Staging in an intercalation compound, with V₂, V₃, V₄, V₅, V₆ and μ

Each gallery of an infinite layered host is empty or full, n = 0 or 1, and full galleries must be at least 2 apart. The energy is the sum over i of w = V₂nᵢ₋₂nᵢ + V₃nᵢ₋₃nᵢ + V₄nᵢ₋₄nᵢ + V₅nᵢ₋₅nᵢ + V₆nᵢ₋₆nᵢ − μnᵢ. Bound the least energy per gallery, E₀, over all sequences, for (V₂, V₃, V₄, V₅, V₆, μ) = (2, 1, 2, 1, 1, 4), (3, 2, 2, 2, 2, 6) and (−6, −1, 7, −2, 5, 27).

A sequence is a walk v → v′ on 21 states, the last six symbols, and w(x) is the cost of appending x, with × if that is forbidden. For any function u, u(v′) − u(v) telescopes, so E₀ ≥ min [w + u(v′) − u(v)] over all steps. Any cycle's mean cost is an upper bound, and the best u reaches the minimum mean cycle.

For (2, 1, 2, 1, 1, 4), no step is cheaper than appending 1 to 000000, so E₀ ≥ −4. Let fₖ(v) = min [w + fₖ₋₁(v′)], with f₀ = 0, be the least cost of k steps from v.

v | w(0) | w(1) | f₁ | f₂ | f₃ | f₄ | f₅ | f₆ | f₇
000000 | 0 | −4 | −4 | −4 | −6 | −7 | −7 | −8 | −9
000001 | 0 | × | 0 | −2 | −3 | −3 | −4 | −5 | −5
000010 | 0 | −2 | −2 | −3 | −3 | −4 | −5 | −5 | −6
000100 | 0 | −3 | −3 | −3 | −4 | −5 | −5 | −6 | −7
000101 | 0 | × | 0 | 0 | −2 | −2 | −3 | −4 | −5
001000 | 0 | −2 | −2 | −3 | −3 | −5 | −6 | −6 | −7
001001 | 0 | × | 0 | −1 | −2 | −2 | −3 | −4 | −5
001010 | 0 | 0 | 0 | −2 | −2 | −3 | −4 | −5 | −6
010000 | 0 | −3 | −3 | −3 | −5 | −6 | −6 | −7 | −8
010001 | 0 | × | 0 | −1 | −3 | −3 | −4 | −5 | −5
010010 | 0 | −1 | −1 | −2 | −2 | −3 | −4 | −5 | −6
010100 | 0 | −2 | −2 | −2 | −3 | −4 | −5 | −6 | −6
010101 | 0 | × | 0 | 0 | −2 | −2 | −3 | −4 | −5
100000 | 0 | −3 | −3 | −4 | −5 | −6 | −7 | −7 | −8
100001 | 0 | × | 0 | −2 | −3 | −3 | −4 | −5 | −5
100010 | 0 | −1 | −1 | −3 | −3 | −4 | −5 | −5 | −6
100100 | 0 | −2 | −2 | −2 | −3 | −4 | −5 | −6 | −6
100101 | 0 | × | 0 | 0 | −2 | −2 | −3 | −4 | −5
101000 | 0 | −1 | −1 | −3 | −3 | −5 | −6 | −6 | −7
101001 | 0 | × | 0 | −1 | −2 | −2 | −3 | −4 | −5
101010 | 0 | 1 | 0 | −2 | −2 | −3 | −4 | −5 | −6

Cutting the walk into free pieces of k steps gives E₀ ≥ min fₖ/k = −4, −2, −2, −7/4, −7/5, −4/3, −9/7. Karp's algorithm finds the cycle (00001001), which gives E₀ ≤ −3/4, leaving gaps of 260%, 100%, 100%, 80%, 52%, 47%, 43%. Gaps are relative to the full range of the energy per gallery, from the minimum to the maximum mean cycle, 5/4. Take u = min [fₖ + (3/4)k] over k = 0 to 7. Then no excess Δ = w + u(v′) − u(v) + 3/4 is negative:

v | u | Δ(0) | Δ(1)
000000 | −4 | 3/4 | 0
000001 | −3/4 | 0 | ×
000010 | −3/2 | 0 | 1/4
000100 | −9/4 | 3/4 | 0
000101 | 0 | 0 | ×
001000 | −9/4 | 0 | 1/4
001001 | 0 | 0 | ×
001010 | −3/4 | 0 | 3/2
010000 | −3 | 1/2 | 0
010001 | −3/4 | 0 | ×
010010 | −3/4 | 0 | 1/2
010100 | −3/2 | 0 | 1/4
010101 | 0 | 0 | ×
100000 | −13/4 | 0 | 1/4
100001 | −3/4 | 0 | ×
100010 | −3/2 | 0 | 5/4
100100 | −3/2 | 0 | 1/4
100101 | 0 | 0 | ×
101000 | −9/4 | 0 | 5/4
101001 | 0 | 0 | ×
101010 | −3/4 | 0 | 5/2

Δ vanishes along 001001 → 010010 → 100100 → 001000 → 010000 → 100001 → 000010 → 000100 → 001001, which repeats (00001001), with spacings 5 and 3, so E₀ = (V₃ + V₅ − 2μ)/8 = −3/4. No other cycle ties. A cheapest fault, …(00001001) 001 (00001001)…, pays 1/4 on 100100 → 001001. Now vary μ alone. As E₀ is concave, certificates at the crossings and limits (not shown) prove the whole table.

a ground state | E₀ | range
(0) | 0 | μ ≤ 0
(0000001) | −μ/7 | 0 ≤ μ ≤ 7/4
(0000001001) | (1 − 2μ)/10 | 7/4 ≤ μ ≤ 3
(00001001) | (1 − μ)/4 | 3 ≤ μ ≤ 5
(00101) | (5 − 2μ)/5 | 5 ≤ μ ≤ 10
(0010101) | (9 − 3μ)/7 | 10 ≤ μ ≤ 17
(01) | (5 − μ)/2 | μ ≥ 17

For (3, 2, 2, 2, 2, 6), no step is cheaper than appending 1 to 000000, so E₀ ≥ −6.

v | w(0) | w(1) | f₁ | f₂ | f₃ | f₄ | f₅ | f₆
000000 | 0 | −6 | −6 | −6 | −9 | −10 | −10 | −11
000001 | 0 | × | 0 | −3 | −4 | −4 | −5 | −6
000010 | 0 | −3 | −3 | −4 | −4 | −5 | −6 | −8
000100 | 0 | −4 | −4 | −4 | −5 | −6 | −8 | −8
000101 | 0 | × | 0 | −1 | −2 | −2 | −4 | −4
001000 | 0 | −4 | −4 | −4 | −5 | −8 | −8 | −9
001001 | 0 | × | 0 | −1 | −2 | −4 | −4 | −5
001010 | 0 | −1 | −1 | −2 | −2 | −4 | −4 | −7
010000 | 0 | −4 | −4 | −4 | −7 | −8 | −9 | −10
010001 | 0 | × | 0 | −1 | −4 | −4 | −5 | −6
010010 | 0 | −1 | −1 | −2 | −4 | −4 | −5 | −8
010100 | 0 | −2 | −2 | −2 | −4 | −4 | −7 | −8
010101 | 0 | × | 0 | 0 | −2 | −2 | −4 | −4
100000 | 0 | −4 | −4 | −6 | −7 | −9 | −10 | −10
100001 | 0 | × | 0 | −3 | −4 | −4 | −5 | −6
100010 | 0 | −1 | −1 | −4 | −4 | −5 | −6 | −8
100100 | 0 | −2 | −2 | −4 | −4 | −5 | −8 | −8
100101 | 0 | × | 0 | −1 | −2 | −2 | −4 | −4
101000 | 0 | −2 | −2 | −4 | −4 | −7 | −8 | −9
101001 | 0 | × | 0 | −1 | −2 | −4 | −4 | −5
101010 | 0 | 1 | 0 | −2 | −2 | −4 | −4 | −7

So E₀ ≥ min fₖ/k = −6, −3, −3, −5/2, −2, −11/6. Karp's algorithm finds the cycle (0001001), which gives E₀ ≤ −8/7, leaving gaps of 296%, 113%, 113%, 83%, 52%, 42%. Gaps are relative to the full range, 23/14. Take u = min [fₖ + (8/7)k] over k = 0 to 6. Then no excess Δ = w + u(v′) − u(v) + 8/7 is negative:

v | u | Δ(0) | Δ(1)
000000 | −39/7 | 8/7 | 0
000001 | −5/7 | 0 | ×
000010 | −13/7 | 1/7 | 0
000100 | −20/7 | 4/7 | 0
000101 | 0 | 1 | ×
001000 | −24/7 | 1 | 0
001001 | 0 | 0 | ×
001010 | −1/7 | 0 | 2/7
010000 | −25/7 | 2/7 | 0
010001 | −4/7 | 0 | ×
010010 | −8/7 | 0 | 9/7
010100 | −9/7 | 0 | 3/7
010101 | 0 | 1 | ×
100000 | −31/7 | 0 | 6/7
100001 | −5/7 | 0 | ×
100010 | −12/7 | 0 | 13/7
100100 | −16/7 | 0 | 10/7
100101 | 0 | 1 | ×
101000 | −17/7 | 0 | 1
101001 | 0 | 0 | ×
101010 | −1/7 | 0 | 16/7

Δ vanishes along 001001 → 010010 → 100100 → 001000 → 010001 → 100010 → 000100 → 001001, which repeats (0001001), with spacings 4 and 3, so E₀ = (V₃ + V₄ − 2μ)/7 = −8/7. No other cycle ties. A cheapest fault, …(0001001) 00010001001 (0001001)…, pays 4/7 on 000100 → 001000. Now vary μ alone.

a ground state | E₀ | range
(0) | 0 | μ ≤ 0
(0000001) | −μ/7 | 0 ≤ μ ≤ 7/2
(0000001001) | (1 − μ)/5 | 7/2 ≤ μ ≤ 13/3
(0001001) | (4 − 2μ)/7 | 13/3 ≤ μ ≤ 10
(0010101) | (14 − 3μ)/7 | 10 ≤ μ ≤ 21
(01) | (7 − μ)/2 | μ ≥ 21

For (−6, −1, 7, −2, 5, 27), no step is cheaper than appending 1 to 010010, so E₀ ≥ −6 − 2 − 27 = −35.

v | w(0) | w(1) | f₁ | f₂ | f₃ | f₄
000000 | 0 | −27 | −27 | −27 | −60 | −60
000001 | 0 | × | 0 | −33 | −33 | −59
000010 | 0 | −33 | −33 | −33 | −59 | −63
000100 | 0 | −28 | −28 | −28 | −63 | −63
000101 | 0 | × | 0 | −26 | −30 | −47
001000 | 0 | −20 | −20 | −29 | −48 | −62
001001 | 0 | × | 0 | −35 | −35 | −61
001010 | 0 | −26 | −26 | −30 | −47 | −65
010000 | 0 | −29 | −29 | −29 | −62 | −62
010001 | 0 | × | 0 | −28 | −28 | −54
010010 | 0 | −35 | −35 | −35 | −61 | −65
010100 | 0 | −30 | −30 | −30 | −65 | −65
010101 | 0 | × | 0 | −21 | −30 | −42
100000 | 0 | −22 | −22 | −27 | −55 | −60
100001 | 0 | × | 0 | −33 | −33 | −59
100010 | 0 | −28 | −28 | −28 | −54 | −63
100100 | 0 | −23 | −23 | −23 | −58 | −58
100101 | 0 | × | 0 | −26 | −30 | −47
101000 | 0 | −15 | −15 | −29 | −43 | −62
101001 | 0 | × | 0 | −35 | −35 | −61
101010 | 0 | −21 | −21 | −30 | −42 | −65

So E₀ ≥ min fₖ/k = −35, −35/2, −65/3, −65/4. Karp's algorithm finds the cycle (00101), which gives E₀ ≤ −13, leaving gaps of 169%, 35%, 67%, 25%. Gaps are relative to the full range, 13. Take u = min [fₖ + 13k] over k = 0 to 4. Then no excess Δ = w + u(v′) − u(v) + 13 is negative:

v | u | Δ(0) | Δ(1)
000000 | −21 | 13 | 0
000001 | −7 | 0 | ×
000010 | −20 | 9 | 0
000100 | −24 | 27 | 0
000101 | 0 | 0 | ×
001000 | −10 | 0 | 1
001001 | −9 | 0 | ×
001010 | −13 | 0 | 0
010000 | −23 | 20 | 0
010001 | −2 | 0 | ×
010010 | −22 | 16 | 0
010100 | −26 | 29 | 0
010101 | 0 | 0 | ×
100000 | −16 | 8 | 0
100001 | −7 | 0 | ×
100010 | −15 | 4 | 0
100100 | −19 | 22 | 0
100101 | 0 | 0 | ×
101000 | −10 | 0 | 6
101001 | −9 | 0 | ×
101010 | −13 | 0 | 5

Δ vanishes along 100101 → 001010 → 010100 → 101001 → 010010 → 100101, which repeats (00101), with spacings 3 and 2, so E₀ = (V₂ + V₃ + 2V₅ − 2μ)/5 = −13. Other cycles, such as (0010101), have no excess either. In all, 8 steps on 7 states lie on such cycles. The largest eigenvalue of their adjacency matrix is the root 1.1237 of x⁵ + x⁴ − x² − x − 1, whose logarithm, 0.117, is the residual entropy per gallery. Now vary μ alone.

a ground state | E₀ | range
(0) | 0 | μ ≤ −11/2
(00101) | (−11 − 2μ)/5 | −11/2 ≤ μ ≤ 27
(0010101) | (−10 − 3μ)/7 | 27 ≤ μ ≤ 62
(01) | (6 − μ)/2 | μ ≥ 62